A donor in a parabolic dot and a tilted magnetic field

The dot has frequency 1 along an axis at sin²θ = 0.5 to z, and 0.5 across it, and B = 0.5 lies along z. In effective atomic units and without spin, H = ½(p + A)² + 0.3125x² + 0.125y² + 0.3125z² + 0.375xz − 1/r, with A = (−0.25y, 0.25x, 0). Enclose E, the lowest level with odd parity under inversion, in the 3D continuum.

Bounds, including intermediate ones, are rounded outwards (lower ones down, upper ones up). Gaps and percentages come from the printed numbers.

Expanded, H = H₀ − 1/r with H₀ = ½p² + 0.34375x² + (5/32)y² + 0.3125z² + 0.375xz + 0.25L_z. Its normal modes have Ω⁶ − 1.75Ω⁴ + 0.71875Ω² − 0.0625 = 0, or Ω = 0.3452, 0.6637 and 1.091, with one quantum of 0.3452 for the odd parity. So its spectrum in the sector starts at E₀ ≈ 1.395.

By the diamagnetic inequality, 0.325(p + A)² − 1/r ≥ −0.5/0.65. The rest of H is at least 0.8400, so E ≥ 0.0707. Giving 0.175p² to the attraction puts its level n = 2 at −0.125/0.35. Then H₀ − 0.175p² has Ω⁶ − 1.18125Ω⁴ + 0.30948Ω² − 0.013604 = 0, or Ω = 0.2344, 0.5472 and 0.9093, with one quantum of 0.2344 for the odd parity, so it's at least 1.0798. Together, E ≥ 0.7226. From above, the trial function r e^(−λr) with nℓ, m = 2p, −1 has ⟨H⟩ = 0.5λ² − 0.5λ − 0.25 + (63/32)/λ², and λ = 1.6 gives E ≤ 0.9991.

To prove E ≥ ε, show that H − ε has no negative eigenvalue. For a share t of the kinetic energy, write H − ε = [t(p² + λ²)/2 − 1/r] + W. The bracket is diagonal in the Sturmians, which are Coulomb functions with the common exponent λ and ⟨1/r⟩ = 1. Its entries are tλn − 1, with n = radial nodes + ℓ + 1, so only the first few are negative. If W ≥ 0, then W ≥ WP(PWP)⁻¹PW for any projector P (Aronszajn), and with P on a few Sturmians that leaves a finite matrix.

Now P takes all Sturmians with n ≤ N. The upper bound is Rayleigh–Ritz's in the same shells, with its own λ, and both are checked in interval arithmetic.
N | functions | λ | t | lower | upper | gap/binding | seconds, given λ
2 | 3 | 1.8 | 0.2553 | 0.758 | 0.92 | 0.26 | 0.04
3 | 6 | 2.4 | 0.17 | 0.7611 | 0.836 | 0.12 | 0.02
4 | 16 | 2 | 0.2201 | 0.7650 | 0.790 | 0.040 | 0.05
6 | 47 | 2 | 0.2197 | 0.76607 | 0.7682 | 0.0034 | 0.09
8 | 104 | 3 | 0.1178 | 0.766319 | 0.76651 | 3.0e-4 | 0.3
11 | 250 | 4 | 0.07124 | 0.7663881 | 0.7663979 | 1.6e-5 | 1
14 | 511 | 4 | 0.07124 | 0.76639583 | 0.76639614 | 4.9e-7 | 7
With E₀ ≈ 1.395223846, the binding energy obeys 0.62882770 ≤ E₀ − E ≤ 0.62882802, and relative gaps use its lower end. The earlier lower bounds fall short of the best upper one by 111% (diamagnetic inequality) and 7.0% (shared kinetic energy).

Keeping only the lowest angular momenta, at N = 11 and the same λ, with t searched afresh:
max ℓ | its weight in ψ at N = 14 (uncertified) | lower | upper
1 | 0.97269 | 0.7586 | 0.814
3 | 0.02645 | 0.76624 | 0.7689
5 | 8.3e-4 | 0.766378 | 0.76652
7 | 2.7e-5 | 0.7663872 | 0.7664025

The best Ritz function's moments (uncertified), with the first trial's in brackets, are ⟨1/r⟩ ≈ 0.677 (0.800), ⟨x²⟩ ≈ 1.02 (1.17), ⟨y²⟩ ≈ 1.47 (1.17), ⟨z²⟩ ≈ 0.800 (0.586), ⟨xz⟩ ≈ −0.446 (0) and ⟨L_z⟩ ≈ −0.904 (−1.00).

Other levels, bounded the same way:
sector | level | lower | upper | level − E ≥ | ≤
even ℓ | 1 | −0.07758 | −0.07756 | −0.84398 | −0.84395

Varying a factor on the confining frequencies:
factor | E₀ | binding at least | at most
0.3 | 0.4787 | 0.43767 | 0.43768
0.7 | 0.9760 | 0.54998 | 0.55000
1 | 1.395 | 0.62882 | 0.62883
1.4 | 1.974 | 0.72361 | 0.72364